A ring of 24 squares around 2/5 of a flux quantum

· · A · · · · · ·
B C D E F G H · ·
I J K ○ L M N O P
Q R S T U V W X ·

A flux f = 2/5 threads the hole ○, and the lettered unit squares are field-free, with Neumann walls. Bound the lowest eigenvalue λ₁ of the continuum magnetic Laplacian.

Bounds, including those on the difference between two levels, are rounded outwards (lower ones down, upper ones up). Gaps and that difference come from the printed bounds.

For an upper bound, let ψ have constant modulus, and let its phase change only across the strips from the hole to the outside: E and T of length 1; IJK of length 3; LMNOP of length 5. They add like resistors, to Σ1/length = 38/15, so λ₁ ≤ (4π/5)²/(24×38/15) ≤ 0.104.

From below, split ψ into its means on the squares and a remainder, which costs at least π². That gives 1/λ₁ ≤ 1/a + 1/π², where a is the lowest level of the squares' graph Laplacian, with the phase 4π/5 on ST. Less 0.0355, that matrix has these Gaussian pivots:

square | neighbours | diagonal | pivot
A | D | 0.9645 | 0.965
B | C I | 1.9645 | 1.964
C | B D J | 2.9645 | 2.455
D | A C E K | 3.9645 | 2.520
E | D F | 1.9645 | 1.568
F | E G L | 2.9645 | 2.327
G | F H M | 2.9645 | 2.535
H | G N | 1.9645 | 1.570
I | B J Q | 2.9645 | 2.327
J | C I K R | 3.9645 | 2.796
K | D J S | 2.9645 | 1.847
L | F M U | 2.9645 | 2.427
M | G L N V | 3.9645 | 2.856
N | H M O W | 3.9645 | 2.722
O | N P X | 2.9645 | 2.597
P | O | 0.9645 | 0.579
Q | I R | 1.9645 | 1.383
R | J Q S | 2.9645 | 1.328
S | K R T | 2.9645 | 0.918
T | S U | 1.9645 | 0.875
U | L T V | 2.9645 | 1.516
V | M U W | 2.9645 | 1.584
W | N V X | 2.9645 | 1.438
X | O W | 1.9645 | 0.0012

All 24 are positive, so a > 0.0355 and λ₁ ≥ 0.0353. On Crouzeix–Raviart triangles of diameter h:

h | edges | Liu's bound | linear Ritz | gap/Ritz | time
1 | 159 | 0.0380 | 0.0473 | 20% | 20 ms
1/2 | 606 | 0.0404 | 0.0442 | 8.6% | 50 ms
1/4 | 2364 | 0.0415 | 0.0431 | 3.7% | 90 ms
1/8 | 9336 | 0.04198 | 0.04257 | 1.4% | 0.4 s

Given Liu's bound on a higher level, Lehmann–Goerisch with quartic elements encloses two.

f | graph bound | given | λ₁ | λ₂ | strips' bound
1/10 | 0.00250 | λ₃ ≥ 0.5 | 0.003070 to 0.003072 | 0.1203 to 0.1204 | π²/1520 ≤ 0.00650
1/5 | 0.00983 | λ₃ ≥ 0.489 | 0.01196 to 0.01197 | 0.1126 to 0.1127 | π²/380 ≤ 0.0260
3/10 | 0.0212 | λ₃ ≥ 0.477 | 0.02567 to 0.02568 | 0.1004 to 0.1005 | 9π²/1520 ≤ 0.0585
2/5 | 0.0353 | λ₃ ≥ 0.468 | 0.04227 to 0.04228 | 0.08498 to 0.08499 | π²/95 ≤ 0.104
9/20 | 0.0424 | λ₃ ≥ 0.466 | 0.05017 to 0.05018 | 0.07740 to 0.07741 | 81π²/6080 ≤ 0.132
1/2 | 0.0462 | λ₃ ≥ 0.465 | 0.05425 to 0.05426 | 0.07342 to 0.07344 | 5π²/304 ≤ 0.163

At f = 1/2 they avoid crossing by 0.0191 to 0.0192, and the lower quartic state has these probabilities, in percent and uncertified:

   ·    ·  0.7    ·    ·    ·    ·    ·    ·
 0.1  0.2  0.5  2.0  4.6  6.9  8.5    ·    ·
 0.1  0.1  0.1    ○  5.0  7.0  9.0 10.7 11.8
<0.1 <0.1  0.2  1.5  4.4  7.0  9.1 10.5    ·